Confining the equilibrium size of ¹A₁′ in two electrons on four charges 1/2 (centred triangle)

Two electrons move in the continuum around fixed point charges: X(2), X(3) and X(4) form an equilateral triangle, at a distance R from X(1) at its centre. In atomic units Ĥ = h₁ + h₂ + 1/r₁₂ + C/R, with h = −∇²/2 − (1/2)/r_X(1) − (1/2)/r_X(2) − (1/2)/r_X(3) − (1/2)/r_X(4). Here C/R is the centres' exact repulsion, so C is 3·(1/4)/1 + 3·(1/4)/1.732 ≈ 1.183. The point group is D3h, with X(1) at (0, 0, 0)R, X(2) at (1.00, 0, 0)R, X(3) at (−0.50, 0.87, 0)R and X(4) at (−0.50, −0.87, 0)R. E(R) is the lowest level in ¹A₁′ (totally symmetric). Where is its minimum, with the shape held fixed?

Bounds are rounded outwards (lower ones down, upper ones up), C is rounded down in the bound for small R, and each chord's constant term comes from its rounded slope. Gaps and percentages come from the printed numbers, and the gaps are rounded up.

At each size, h is replaced by certified lower bounds on its levels, and 1/r₁₂ by the smaller (Q r₁₂ Q)⁻¹ on a set Q of orbital pairs. That is Bazley's lower bound on E, and it also gives a ρ below the next level. A normalized ψ of K correlated Gaussians gives the upper bound λ, with residual r = (Ĥ − λ)ψ. For a shift c that makes Ĥ + c positive, (Ĥ − E)(Ĥ − ρ)/(Ĥ + c) ≥ 0. This weighted form of Temple's inequality puts E within the gap μ(ρ + c)/(ρ − λ) of λ, for a certified μ ≥ ⟨r|(Ĥ + c)⁻¹|r⟩, rounded up far enough to cover the rounding of λ. An uncertified scan with a small basis locates the well and guides the choice of sizes. At R = 1.6, where ρ = −0.309 and c = 1.871:

K | λ | weighted gap
8 | −0.5684 | 0.00327·1.562/0.2594 ≤ 0.0197
16 | −0.56958 | 0.000540·1.562/0.26058 ≤ 0.00324
32 | −0.569765 | 6.62×10⁻⁵·1.562/0.260765 ≤ 0.000397
64 | −0.5697872 | 5.41×10⁻⁶·1.562/0.2607872 ≤ 0.0000325
128 | −0.56978894 | 5.02×10⁻⁷·1.562/0.26078894 ≤ 0.00000301

The well's lowest upper bound is U = −0.56978894, at R = 1.6. Other sizes, each with its own c, can do with fewer Gaussians where they lie well above that:

R | Bazley | ρ | K | λ | weighted gap | best lower bound L | seconds
0.5 | 0.1483 | 0.683 | 8 | 0.1752 | 0.00370·3.617/0.5078 ≤ 0.0264 | 0.1488 | 6.4
1.1 | −0.5350 | −0.176 | 16 | −0.52017 | 0.000471·1.999/0.34417 ≤ 0.00274 | −0.52291 | 7.9
1.48 | −0.5803 | −0.290 | 64 | −0.5678949 | 4.76×10⁻⁶·1.641/0.2778949 ≤ 0.0000282 | −0.5679231 | 22
1.575 | −0.5811 | −0.305 | 128 | −0.56969343 | 4.97×10⁻⁷·1.574/0.26469343 ≤ 0.00000296 | −0.56969639 | 62
1.596 | −0.5811 | −0.308 | 128 | −0.56978301 | 5.25×10⁻⁷·1.561/0.26178301 ≤ 0.00000314 | −0.56978615 | 55
1.6 | −0.5810 | −0.309 | 128 | −0.56978894 | 5.02×10⁻⁷·1.562/0.26078894 ≤ 0.00000301 | −0.56979195 | 57
1.614 | −0.5809 | −0.312 | 128 | −0.56978267 | 5.05×10⁻⁷·1.546/0.25778267 ≤ 0.00000303 | −0.56978570 | 49
1.635 | −0.5805 | −0.313 | 128 | −0.56969757 | 4.52×10⁻⁷·1.534/0.25669757 ≤ 0.00000271 | −0.56970028 | 48
1.74 | −0.5775 | −0.325 | 64 | −0.5680837 | 5.39×10⁻⁶·1.466/0.2430837 ≤ 0.0000326 | −0.5681163 | 18
2.25 | −0.5513 | −0.353 | 32 | −0.544448 | 6.88×10⁻⁵·1.252/0.191448 ≤ 0.000450 | −0.544898 | 7.4
4.7 | −0.4135 | −0.354 | 8 | −0.4100 | 0.00363·0.715/0.0560 ≤ 0.0464 | −0.4135 | 4.6
10 | −0.3038 | −0.283 | 8 | −0.3008 | 0.00446·0.739/0.0178 ≤ 0.1852 | −0.3038 | 5.7

Scaling lengths by R turns R²Ĥ into a kinetic energy plus R times a fixed potential, so R²E is concave and lies above its chords. Between sizes a and b, R²(E − U) is therefore at least its own chord less |U|(R − a)(b − R). Give each size with L > U the reach w = R√((L − U)/|U|), rounded down. By Cauchy–Schwarz, E stays above U between two sizes whose reaches add up to more than the step between them:

R | L − U | w | w + next w, against the step
0.5 | 0.71858894 | 0.561 | 0.876 > 0.6
1.1 | 0.04687894 | 0.315 | 0.3996 > 0.38
1.48 | 0.00186584 | 0.0846 | 0.1046 > 0.095
1.575 | 0.00009255 | 0.02 | 0.02353 > 0.021
1.596 | 0.00000279 | 0.00353 | —
1.6 | −0.00000301 | no reach | —
1.614 | 0.00000324 | 0.00384 | 0.02414 > 0.021
1.635 | 0.00008866 | 0.0203 | 0.1145 > 0.105
1.74 | 0.00167264 | 0.0942 | 0.5642 > 0.51
2.25 | 0.02489094 | 0.47 | 2.93 > 2.45
4.7 | 0.15628894 | 2.46 | 9.29 > 5.3
10 | 0.26598894 | 6.83 | —

For small R, uniting the centres and dropping the electrons' repulsion (1s², charge 2) gives E ≥ −4 + 1.183/R, which is at least −0.06 up to R = 0.3. Its reach there is 0.283, and 0.844 > 0.2 joins it to R = 0.5. For large R, the lowest level of h is above −0.2760 at R = 10 and never falls on stretching (Lieb and Simon), so from there on E ≥ −0.5520 > U. Over all R, then, E is lowest between R = 1.596 and 1.614 (±0.56%). The chords there, rounded down to R²E ≥ 1.46093027 − 1.82474854R and 1.46957003 − 1.83014839R, keep E above −0.5697920 and −0.5697999, so that minimum is in [−0.5697999, −0.56978894]. The minimum is between 0.31978894 and 0.3197999 below separated centres with one 1s electron on a charge 1/2 and one 1s electron on another charge 1/2 (−1/8 − 1/8 = −0.25), a depth known to ±0.0017%. Other ways of breaking up, or of changing shape, may lie lower. Bazley's bounds alone first exceed U at R = 1.1 and 2.25, going outwards.